A two-dimensional donor with Rashba coupling, in a Zeeman field

In effective atomic units, H = ½p² + ½(σ_xp_y − σ_yp_x) − 2σ_z − 1/r, with Pauli matrices σ. Enclose E, the lowest level with J_z = L_z + σ_z/2 = 3/2, in the 2D continuum.

Bounds are rounded outwards (lower ones down, upper ones up), and each ε up to which W ≥ 0 is proved is rounded down. Gaps and percentages come from the printed numbers.

Without the attraction, H₀ has the lowest band ½p² − √((½p_y)² + (½p_x)² + 2²). At its minimum the spin lies along the field, and the energy is E₀ = −2.

Absorbing the coupling into a matrix gauge field costs at most (0.25 + 0.25)/2, so the diamagnetic inequality gives E ≥ −2 − 0.25 − 2 = −4.25. Giving 0.435p² to the attraction puts its lowest level in this sector, n = 3/2, at −(2/9)/0.87. Then the band of H₀ − 0.435p² starts at −2. Together, E ≥ −2.2555. From above, the trial function r e^(−λr) with n, m, spin = 3/2, 1, ↑ has ⟨H⟩ = 0.5λ² − (2/3)λ − 2, and λ = 0.67 gives E ≤ −2.2222.

To prove E ≥ ε, show that H − ε has no negative eigenvalue. For a share t of the kinetic energy, write H − ε = [t(p² + λ²)/2 − 1/r] + W. The bracket is diagonal in the Sturmians, which are Coulomb functions with the common exponent λ and ⟨1/r⟩ = 1. Its entries are tλn − 1, with n = radial nodes + |m| + ½, so only the first few are negative. If W ≥ 0, then W ≥ WP(PWP)⁻¹PW for any projector P (Aronszajn), and with P on a few Sturmians that leaves a finite matrix. For one function φ, with w = ⟨s, Wφ⟩ on each Sturmian s, the determinant changes sign, so that one negative eigenvalue is lifted, if ⟨φ, Wφ⟩ + Σw²/(tλn − 1) < 0. Sturmians left out of a table have w = 0.

Project on one mixture φ = Σ c·s of Sturmians s, at t = 0.79, λ = 0.8 and ε = −2.255. Then the band of H₀ − 0.395p² starts at −2. That covers ε + tλ²/2 = −2.0022. With ⟨X⟩ for ⟨s, Xφ⟩ at λ = 0.8,
  w = ⟨s, Wφ⟩ = 0.168·n·c + 1.935⟨1⟩ + 0.5⟨σ_xp_y − σ_yp_x⟩ − 2⟨σ_z⟩.
s (n, m, spin) | c | ⟨1⟩ | ⟨σ_xp_y − σ_yp_x⟩ | ⟨σ_z⟩ | w | tλn − 1 | w²/(tλn − 1)
3/2, 1, ↑ | 15 | 32.455 | −1.7321 | 32.455 | 0.8044 | −0.052 | −12.44
5/2, 1, ↑ | −4 | −28.738 | 0 | −28.738 | 0.1880 | 0.58 | 0.061
5/2, 2, ↓ | −1 | −3.1250 | 25.981 | 3.1250 | 0.2736 | 0.58 | 0.1291
7/2, 1, ↑ | 0 | 7.071 | 0.7071 | 7.071 | −0.1061 | 1.212 | 0.0093
7/2, 2, ↓ | 0 | 1.3975 | −8.9443 | −1.3975 | 1.027 | 1.212 | 0.8702
Here Σ cw = 11.04 and the last column sums to −11.37. Their total is negative, which lifts the only negative eigenvalue, so E ≥ −2.255.

Now P takes all Sturmians with n ≤ N. The upper bound is Rayleigh–Ritz's in the same shells, with its own λ, and both are checked in interval arithmetic.
N | functions | λ | t | lower | upper | gap/binding | seconds, given λ
3/2 | 1 | 0.75 | 0.884 | −2.2571 | −2.222 | 0.14 | 0.01
5/2 | 3 | 0.75 | 0.88 | −2.25084 | −2.24930 | 0.0062 | 0.009
7/2 | 5 | 0.75 | 0.88 | −2.25046 | −2.25003 | 0.0017 | 0.009
11/2 | 9 | 1.2 | 0.347 | −2.250304 | −2.2502849 | 7.6e-5 | 0.01
15/2 | 13 | 1.2 | 0.34 | −2.25029026 | −2.25029000 | 1.0e-6 | 0.009
The binding energy obeys 0.25029000 ≤ E₀ − E ≤ 0.25029026, and relative gaps use its lower end. The earlier lower bounds fall short of the best upper one by 799% (diamagnetic inequality), 2.1% (shared kinetic energy) and 1.9% (mixture).

Perturbation theory from −2/9 adds −2 at first order, and −0.5 (|m| = 2) at second order. Its total, −2.722, is below the best lower bound by 188% of the binding energy.

At N = 11/2 and λ = 1.2, a small t leaves more Sturmians with tλn < 1, and a large t makes W ≥ 0 fail sooner:
t | 1/(tλ) | W ≥ 0 is proved up to ε = | lower
0.03 | 27.8 | −2.0216 | none found
0.09 | 9.26 | −2.0648 | none found
0.2 | 4.17 | −2.1440 | −2.250386
0.347 | 2.40 | −2.2499 | −2.250304
0.67 | 1.24 | −2.4824 | −2.483

The best Ritz function's moments (uncertified), with the first trial's in brackets, are ⟨1/r⟩ ≈ 0.495 (0.447), ⟨r⟩ ≈ 2.68 (2.99), ⟨σ_xp_y − σ_yp_x⟩ ≈ −0.123 (0) and ⟨σ_z⟩ ≈ 0.986 (1.00). The weights of abs(m) = 1 and 2 are 0.9930 and 0.0070.

Varying a factor on the coupling, which leaves E₀ the same:
factor | binding at least | at most
0.3 | 0.22453 | 0.22454
0.7 | 0.23530 | 0.23533
1 | 0.25029 | 0.25030
1.4 | 0.28273 | 0.28274

The sector's lowest level of H + gσ_z is concave in g, and its slope is the mean ⟨σ_z⟩. So the chords between lower bounds at ±g and E ≤ −2.25029000 enclose that mean.
g | lower at g | lower at −g | mean ≥ | ≤
0.6 | −1.66218707 | −2.84380713 | 0.9801 | 0.9892
0.06 | −2.19115622 | −2.30947397 | 0.98556 | 0.98640
0.006 | −2.24437455 | −2.25620646 | 0.98590 | 0.98608